A sum of squares for free fermions on a graph of six sites and ten bonds

The c are fermion operators, and n = c†c. There are N particles. Enclose the lowest eigenvalue E₀ of
  (a) H = −(c†₁c₂ − c†₁c₃ − c†₁c₄ + c†₂c₄ + c†₂c₅ + c†₃c₄ + c†₃c₅ − c†₃c₆ − c†₄c₆ + c†₅c₆ + h.c.); N = 2
  (b) H = −3n₂ − 3n₅ − (c†₁c₂ + 2c†₁c₃ + c†₁c₄ + 2c†₂c₄ + c†₂c₅ + 2c†₃c₄ + 2c†₃c₅ + c†₃c₆ + 2c†₄c₆ + c†₅c₆ + h.c.); N = 4

Bounds are rounded outwards (lower ones down, upper ones up). Unless stated otherwise, percentages come from the rounded numbers as printed.

(a) The aim is to write the energy as a constant plus squares A†A, whose means cannot be negative. H is unchanged by complex conjugation and the site permutation (1 6)(2 5)(3 4). Average the ground state over the group that these generate, and write ≃ between operators that then have equal means. Then H ≃ −4c†₁c₂ + 4c†₁c₃ + 4c†₁c₄ − 4c†₂c₄ − 2c†₂c₅ − 2c†₃c₄. Take
  A₁ = c₁ + 9c₃ − 2c₄ − 4c₅ + 8c₆
    A₁†A₁ = n₁ + 81n₃ + 4n₄ + 16n₅ + 64n₆ + (9c†₁c₃ − 2c†₁c₄ − 4c†₁c₅ + 8c†₁c₆ − 18c†₃c₄ − 36c†₃c₅ + 72c†₃c₆ + 8c†₄c₅ − 16c†₄c₆ − 32c†₅c₆ + h.c.) ≃ 65n₁ + 16n₂ + 85n₃ − 64c†₁c₂ − 14c†₁c₃ + 140c†₁c₄ − 8c†₁c₅ + 16c†₁c₆ + 16c†₂c₃ − 72c†₂c₄ − 36c†₃c₄
  A₂ = 9c₂ + 5c₃ − 5c₄ − 10c₅
    A₂†A₂ = 81n₂ + 25n₃ + 25n₄ + 100n₅ + (45c†₂c₃ − 45c†₂c₄ − 90c†₂c₅ − 25c†₃c₄ − 50c†₃c₅ + 50c†₄c₅ + h.c.) ≃ 181n₂ + 50n₃ + 190c†₂c₃ − 190c†₂c₄ − 180c†₂c₅ − 50c†₃c₄
  A₃ = 5c₄ − 4c₅ + 6c₆
    A₃†A₃ = 25n₄ + 16n₅ + 36n₆ − (20c†₄c₅ − 30c†₄c₆ + 24c†₅c₆ + h.c.) ≃ 36n₁ + 16n₂ + 25n₃ − 48c†₁c₂ + 60c†₁c₃ − 40c†₂c₃
  A₄ = 3c†₁ − 2c†₂ − 5c†₃ − 6c†₄ + 4c†₆
    A₄†A₄ = 90 − 9n₁ − 4n₂ − 25n₃ − 36n₄ − 16n₆ + (6c†₁c₂ + 15c†₁c₃ + 18c†₁c₄ − 12c†₁c₆ − 10c†₂c₃ − 12c†₂c₄ + 8c†₂c₆ − 30c†₃c₄ + 20c†₃c₆ + 24c†₄c₆ + h.c.) ≃ 90 − 25n₁ − 4n₂ − 61n₃ + 12c†₁c₂ + 78c†₁c₃ + 76c†₁c₄ + 16c†₁c₅ − 24c†₁c₆ − 20c†₂c₃ − 24c†₂c₄ − 60c†₃c₄
  (Σn − 2) ≃ −2 + 2n₁ + 2n₂ + 2n₃, whose mean is 0
Let W = 2A₁†A₁ + A₂†A₂ + 5A₃†A₃ + A₄†A₄ − 144(Σn − 2), and compare it with the energy term by term:
operator | coefficient in W | in 90H
c†₁c₂ | 2·(−64) + 5·(−48) + 12 = −356 | −360
c†₁c₃ | 2·(−14) + 5·60 + 78 = 350 | 360
c†₁c₄ | 2·140 + 76 = 356 | 360
c†₂c₄ | 2·(−72) − 190 − 24 = −358 | −360
c†₂c₅ | −180 | −180
c†₃c₄ | 2·(−36) − 50 − 60 = −182 | −180
n₁ | 2·65 + 5·36 − 25 − 144·2 = −3 | 0
c†₁c₅ | 2·(−8) + 16 = 0 | 0
c†₁c₆ | 2·16 − 24 = 8 | 0
n₃ | 2·85 + 50 + 5·25 − 61 − 144·2 = −4 | 0
c†₂c₃ | 2·16 + 190 + 5·(−40) − 20 = 2 | 0
n₂ | 2·16 + 181 + 5·16 − 4 − 144·2 = 1 | 0
1 | 90 − 144·(−2) = 378 | 0
So 90H ≃ W − 378 + 3n₁ − n₂ + 4n₃ − 4c†₁c₂ + 10c†₁c₃ + 4c†₁c₄ − 8c†₁c₆ − 2c†₂c₃ − 2c†₂c₄ + 2c†₃c₄. As ⟨W⟩ ≥ 0 and products of n's have means in [0, 1] and the other terms in [−½, ½], E₀ ≥ (−378 − 1 − 2 − 5 − 2 − 4 − 1 − 1 − 1)/90 = −79/18 ≥ −4.3889.

For an upper bound, take the state (unnormalized; a ket lists its sites' occupations, and its own creation operators stand in the order of those sites):
  4|110000⟩ + 3|101000⟩ + 3|100100⟩ + 4|100010⟩ + 5|011000⟩ + 5|010100⟩ − 4|010001⟩ − 5|001010⟩ − 3|001001⟩ − 5|000110⟩ − 3|000101⟩ − 4|000011⟩ on sites 1, 2, 3, 4, 5 and 6, with ⟨c†₁c₂⟩ = ⟨c†₅c₆⟩ = 3/20, ⟨c†₁c₃⟩ = ⟨c†₁c₄⟩ = ⟨c†₃c₆⟩ = ⟨c†₄c₆⟩ = −1/5, ⟨c†₂c₄⟩ = ⟨c†₃c₅⟩ = 3/25, ⟨c†₂c₅⟩ = 41/100, ⟨c†₃c₄⟩ = 17/50
This gives −4·(3/20) + 8·(−1/5) − 4·(3/25) − 2·(41/100) − 2·(17/50) = −209/50 from the hopping. So ⟨H⟩ = −4.18.

Hence −4.3889 ≤ E₀ ≤ −4.18, a gap of 5.0% of the energy that the trial state gains by hopping (4.18). Numerically (uncertified) E₀ ≈ −4.1819, so the lower bound has over 99% of the slack. Of the unrounded lower bound's slack in the ground state, in shares rounded to add up, the squares in turn hold 5%, 2%, 4%, 17%, and the leftover terms 72%.

(b) Average as before. Then H ≃ −6n₂ − 4c†₁c₂ − 8c†₁c₃ − 4c†₁c₄ − 8c†₂c₄ − 2c†₂c₅ − 4c†₃c₄. Take
  A₁ = 5c₁ − 2c₂ − 6c₃ + 6c₄ + 2c₅
    A₁†A₁ = 25n₁ + 4n₂ + 36n₃ + 36n₄ + 4n₅ − (10c†₁c₂ + 30c†₁c₃ − 30c†₁c₄ − 10c†₁c₅ − 12c†₂c₃ + 12c†₂c₄ + 4c†₂c₅ + 36c†₃c₄ + 12c†₃c₅ − 12c†₄c₅ + h.c.) ≃ 25n₁ + 8n₂ + 72n₃ − 20c†₁c₂ − 60c†₁c₃ + 60c†₁c₄ + 20c†₁c₅ + 48c†₂c₃ − 48c†₂c₄ − 8c†₂c₅ − 72c†₃c₄
  A₂ = 3c†₃ + 6c†₄ + 7c†₆
    A₂†A₂ = 94 − 9n₃ − 36n₄ − 49n₆ − (18c†₃c₄ + 21c†₃c₆ + 42c†₄c₆ + h.c.) ≃ 94 − 49n₁ − 45n₃ − 84c†₁c₃ − 42c†₁c₄ − 36c†₃c₄
  A₃ = 2c†₁ + 11c†₂ + 4c†₄ + c†₅
    A₃†A₃ = 142 − 4n₁ − 121n₂ − 16n₄ − n₅ − (22c†₁c₂ + 8c†₁c₄ + 2c†₁c₅ + 44c†₂c₄ + 11c†₂c₅ + 4c†₄c₅ + h.c.) ≃ 142 − 4n₁ − 122n₂ − 16n₃ − 44c†₁c₂ − 16c†₁c₄ − 4c†₁c₅ − 8c†₂c₃ − 88c†₂c₄ − 22c†₂c₅
  (Σn − 4) ≃ −4 + 2n₁ + 2n₂ + 2n₃, whose mean is 0
Let W = A₁†A₁ + 6A₂†A₂ + 6A₃†A₃ + 147(Σn − 4):
operator | in W | in 72H
c†₁c₂ | −20 + 6·(−44) = −284 | −288
c†₁c₃ | −60 + 6·(−84) = −564 | −576
c†₁c₄ | 60 + 6·(−42) + 6·(−16) = −288 | −288
c†₂c₄ | −48 + 6·(−88) = −576 | −576
c†₂c₅ | −8 + 6·(−22) = −140 | −144
c†₃c₄ | −72 + 6·(−36) = −288 | −288
n₂ | 8 + 6·(−122) + 147·2 = −430 | −432
n₁ | 25 + 6·(−49) + 6·(−4) + 147·2 = 1 | 0
c†₁c₅ | 20 + 6·(−4) = −4 | 0
c†₂c₃ | 48 + 6·(−8) = 0 | 0
n₃ | 72 + 6·(−45) + 6·(−16) + 147·2 = 0 | 0
1 | 6·94 + 6·142 + 147·(−4) = 828 | 0
So 72H ≃ W − 828 − n₁ − 2n₂ − 4c†₁c₂ − 12c†₁c₃ + 4c†₁c₅ − 4c†₂c₅. Thus E₀ ≥ (−828 − 1 − 2 − 2 − 6 − 2 − 2)/72 = −281/24 ≥ −11.7084.

For an upper bound, take the state:
  2|111100⟩ − 3|111010⟩ + 2|111001⟩ − 6|110110⟩ + 7|110011⟩ + 2|101110⟩ + 2|100111⟩ + 4|011110⟩ + 2|011101⟩ − 6|011011⟩ − 3|010111⟩ + 2|001111⟩ on sites 1, 2, 3, 4, 5 and 6, with ⟨c†₁c₂⟩ = ⟨c†₅c₆⟩ = 2/179, ⟨c†₁c₃⟩ = ⟨c†₄c₆⟩ = 70/179, ⟨c†₁c₄⟩ = ⟨c†₃c₆⟩ = 13/179, ⟨c†₂c₄⟩ = ⟨c†₃c₅⟩ = 32/179, ⟨c†₂c₅⟩ = 8/179, ⟨c†₃c₄⟩ = 36/179, ⟨n₂⟩ = ⟨n₅⟩ = 167/179
This gives −4·(2/179) − 8·(70/179) − 4·(13/179) − 8·(32/179) − 2·(8/179) − 4·(36/179) = −1036/179 from the hopping and −6·(167/179) = −1002/179 from the site terms. So ⟨H⟩ = −2038/179 ≤ −11.3854.

Hence −11.7084 ≤ E₀ ≤ −11.3854, a gap of 5.6% of the energy that the trial state gains by hopping (5.788). Numerically E₀ ≈ −11.5319, so the lower bound has 55% of the slack. The squares hold 43%, under 1%, 2%, and the leftover terms 55%.